BH₃⁷⁺ as a chain with a short middle bond: a two-sided bound from Temple's inequality, with the next level bounded by Sturmians

An electron moves around these fixed nuclei, with positions (x, y, z) in bohr:
  1: charge 5 at (0, 0, −0.028)
  2: charge 1 at (0, 0, 0.622)
  3: charge 1 at (0, 0, 1.122)
  4: charge 1 at (0, 0, 1.772)
E is the ground-state energy. In atomic units, without the constant repulsion between the nuclei, H = −∇²/2 + V, where V is the sum over the nuclei of −(charge)/(distance from the nucleus). Write Δ for ∇².
A variational calculation with many Gaussians gives E ≈ −15.502 (computed). It guides the search, but the proof does not rely on it. The task is to bound E from both sides, without a basis set. Proved bounds are rounded outwards at each step, and the window comes from the printed bounds.

Let E₁ be the next level among states that are even in x and y, as the lowest one is. On these states (H − E)(H − E₁) ≥ 0, as no level lies between. For a trial state with mean ⟨H⟩ < E₁ and variance σ² = ⟨H²⟩ − ⟨H⟩², that gives
  ⟨H⟩ − σ²/(E₁ − ⟨H⟩) ≤ E ≤ ⟨H⟩ (Temple's inequality).
E₁ may be replaced by a proved lower bound that is still above ⟨H⟩, but not by a variational estimate, which is too high. So first bound E₁ from below.

Let T = (k² − ∇²)/2. By the Birman–Schwinger principle, H has as many levels below −k²/2 as −kT⁻¹V has eigenvalues above k. For one nucleus of charge Z, that operator's eigenvalues are Z/n, and its eigenfunctions are the Sturmians of shell n, which are hydrogen-like orbitals that all have the exponent k. Keep the shells n ≤ N on each nucleus, and raise its other eigenvalues to Z/(N + 1). In the inner product ⟨f|T|g⟩, that gives
  −kT⁻¹V ≤ C + F,
where the number C is the sum of Z/(N + 1) over the nuclei, and F is the sum of Z(1/n − 1/(N + 1)) times the projection on each shell that is kept. F has finite rank, so its eigenvalues are those of a small matrix of the Sturmians' overlaps. These are polynomials times exponentials, such as (1 + kR) exp(−kR) for two 1s Sturmians a distance R apart. If C plus F's second largest eigenvalue on these states is at most k, then E₁ ≥ −k²/2. Here are the smallest such k, rounded up, as shells are added:
  N | size of the matrix | C | k | F's two largest eigenvalues | −k²/2, rounded down
  1 | 4 | 4.000 | 4.69 | 2.524, 0.681 | −11.0
  2 | 12 | 2.667 | 4.05 | 3.462, 1.381 | −8.3
  3 | 28 | 2.000 | 3.94 | 3.982, 1.934 | −7.8
At k = 3.94, the condition was verified in interval arithmetic, which proves E₁ ≥ −7.8.

Terms that are alike share a coefficient, and are written as sums:
  Σ is over all the nuclei
  Σ_A is over nucleus 1
  Σ_C is over nucleus 3
  Σ_D is over nucleus 4
  Σ_K is over the pair (2, 3), 0.50 apart
  Σ_L is over the pair (1, 2), 0.65 apart
Inside a sum, a is the electron's distance from the first nucleus and b from the second. So |∇a| = 1 and Δa = 2/a, and c = ∇a·∇b is the cosine of the angle between the directions to the two nuclei. Also r² = x² + y² + z².

Now take ψ = P, with P a combination of Slater-like functions, so that Hψ = VP − ΔP/2. The variance is the mean square of Hψ/ψ − ⟨H⟩, the deviation of the local energy. The tables of regions show where that is large, but do not steer the search. Each round scans a fixed list of functions, with exponents and constants sized from the variational calculation, skipping any that are nearly combinations of those in use. Of the candidates that do not raise ⟨H⟩ too far, it keeps the one that gives the least σ². The others shown are sampled afterwards, favouring a low σ² or ⟨H⟩ but leaving out near-ties with the one kept. These rounds are only computed, and the last state is then treated rigorously.

Using the computed E, draw an exponent at random near 0.9√(−2E), and round it. Start with equal orbitals on all the nuclei, P = Σ(exp(−5a)).
Then ⟨H⟩ ≈ −7.07 and σ² ≈ 220. As ⟨H⟩ is above −7.8, this gives no lower bound yet.

Round 1. The variance comes from these regions:
  region | probability | share of σ² | mean deviation there
  within 0.2 of nucleus 1 | 6% | 4% | −11
  within 0.2 of nucleus 2 | 8% | 25% | 13
  within 0.2 of nucleus 3 | 8% | 27% | 16
  within 0.2 of nucleus 4 | 6% | 33% | 23
  in between | 61% | 9% | −4
  over 0.5 from every nucleus | 11% | 2% | −6
Some of the candidates have these Laplacians:
  f = Σ_L(exp(−4a − b)), Δf = Σ_L((−8/a − 2/b + 17 + 8c) exp(−4a − b)).
  f = Σ_C(a² exp(−5a)), Δf = Σ_C((6 − 30a + 25a²) exp(−5a)).
  f = Σ_A(a exp(−15a)), Δf = Σ_A((2/a − 60 + 225a) exp(−15a)).
  f = exp(−10√(0.2 + r²)), Δf = (100r²/(0.2 + r²) + 10r²/((0.2 + r²)√(0.2 + r²)) − 30/√(0.2 + r²)) exp(−10√(0.2 + r²)).
  f = exp(−5√(0.05 + r²)), Δf = (25r²/(0.05 + r²) + 5r²/((0.05 + r²)√(0.05 + r²)) − 15/√(0.05 + r²)) exp(−5√(0.05 + r²)).
  f = Σ_A(exp(−5a)), Δf = Σ_A((25 − 10/a) exp(−5a)).
With the coefficients that minimize σ² for each of the 90 candidates, the results include:
  function | its coefficient | ⟨H⟩ | σ²
  Σ_L(exp(−4a − b)) | 110 | −15.001 | 17.6
  Σ_C(a² exp(−5a)) | 58 | −7.145 | 20.9
  Σ_A(a exp(−15a)) | no gain (meaning under about 1%)
  exp(−10√(0.2 + r²)) | 180 | −13.142 | 155
  exp(−5√(0.05 + r²)) | 11 | −14.208 | 101
  Σ_A(exp(−5a)) | 180 | −15.459 | 0.560
Keep Σ_A(exp(−5a)). Rounded, P = Σ(exp(−5a)) + 200 Σ_A(exp(−5a)).
Then ⟨H⟩ ≈ −15.459 and σ² ≈ 0.56. Temple's correction is about 0.56/7.7 ≈ 0.073.

Round 2. The variance comes from these regions:
  region | probability | share of σ² | mean deviation there
  within 0.2 of nucleus 1 | 32% | 5% | −0.02
  within 0.2 of nucleus 2 | under 0.5% | 17% | −5
  within 0.2 of nucleus 3 | under 0.5% | 1% | 6
  within 0.2 of nucleus 4 | under 0.5% | 3% | 29
  in between | 57% | 62% | −0.1
  over 0.5 from every nucleus | 11% | 12% | 0.6
Some of the candidates have these Laplacians:
  f = Σ_K(exp(−4a − b)), Δf = Σ_K((−8/a − 2/b + 17 + 8c) exp(−4a − b)).
  f = Σ_D(a exp(−5a)), Δf = Σ_D((2/a − 20 + 25a) exp(−5a)).
  f = z exp(−5√(0.2 + r²))/(0.2 + r²), Δf = (−25z/((0.2 + r²)√(0.2 + r²)) − 10z/(0.2 + r²)² + 25r²z/(0.2 + r²)² + 25r²z/((0.2 + r²)²√(0.2 + r²)) + 8r²z/(0.2 + r²)³) exp(−5√(0.2 + r²)).
  f = Σ_C(a exp(−15a)), Δf = Σ_C((2/a − 60 + 225a) exp(−15a)).
  f = Σ_L((a + b)² exp(−2.5a − 2.5b)), Δf = Σ_L((4(a + b)/a − 5(a + b)²/a + 4(a + b)/b − 5(a + b)²/b + 4(1 + c) − 20(1 + c)(a + b) + 12.5(1 + c)(a + b)²) exp(−2.5a − 2.5b)).
  f = Σ_L(exp(−5a − 2.5b)), Δf = Σ_L((−10/a − 5/b + 31.25 + 25c) exp(−5a − 2.5b)).
With the coefficients that minimize σ² for each of the 89 candidates, the results include:
  function | its coefficient | ⟨H⟩ | σ²
  Σ_K(exp(−4a − b)) | 55 | −15.469 | 0.458
  Σ_D(a exp(−5a)) | no gain
  z exp(−5√(0.2 + r²))/(0.2 + r²) | 33 | −15.489 | 0.256
  Σ_C(a exp(−15a)) | no gain
  Σ_L((a + b)² exp(−2.5a − 2.5b)) | no gain
  Σ_L(exp(−5a − 2.5b)) | 92 | −15.487 | 0.212
Keep Σ_L(exp(−5a − 2.5b)). Rounded, P = Σ(exp(−5a)) + 250 Σ_A(exp(−5a)) + 90 Σ_L(exp(−5a − 2.5b)).
Then ⟨H⟩ ≈ −15.487 and σ² ≈ 0.21. Temple's correction is about 0.21/7.7 ≈ 0.027.
In one more round, the best candidate needs very large coefficients, so stop here.

For the last state kept, integration with interval arithmetic on boxes, with separate bounds at the nuclei and far away, gives −15.4881 ≤ ⟨H⟩ ≤ −15.4851 and σ² ≤ 0.215. Temple's correction is at most 0.215/7.68 ≤ 0.0280, which proves −15.5161 ≤ E ≤ −15.4851, a window of 0.031.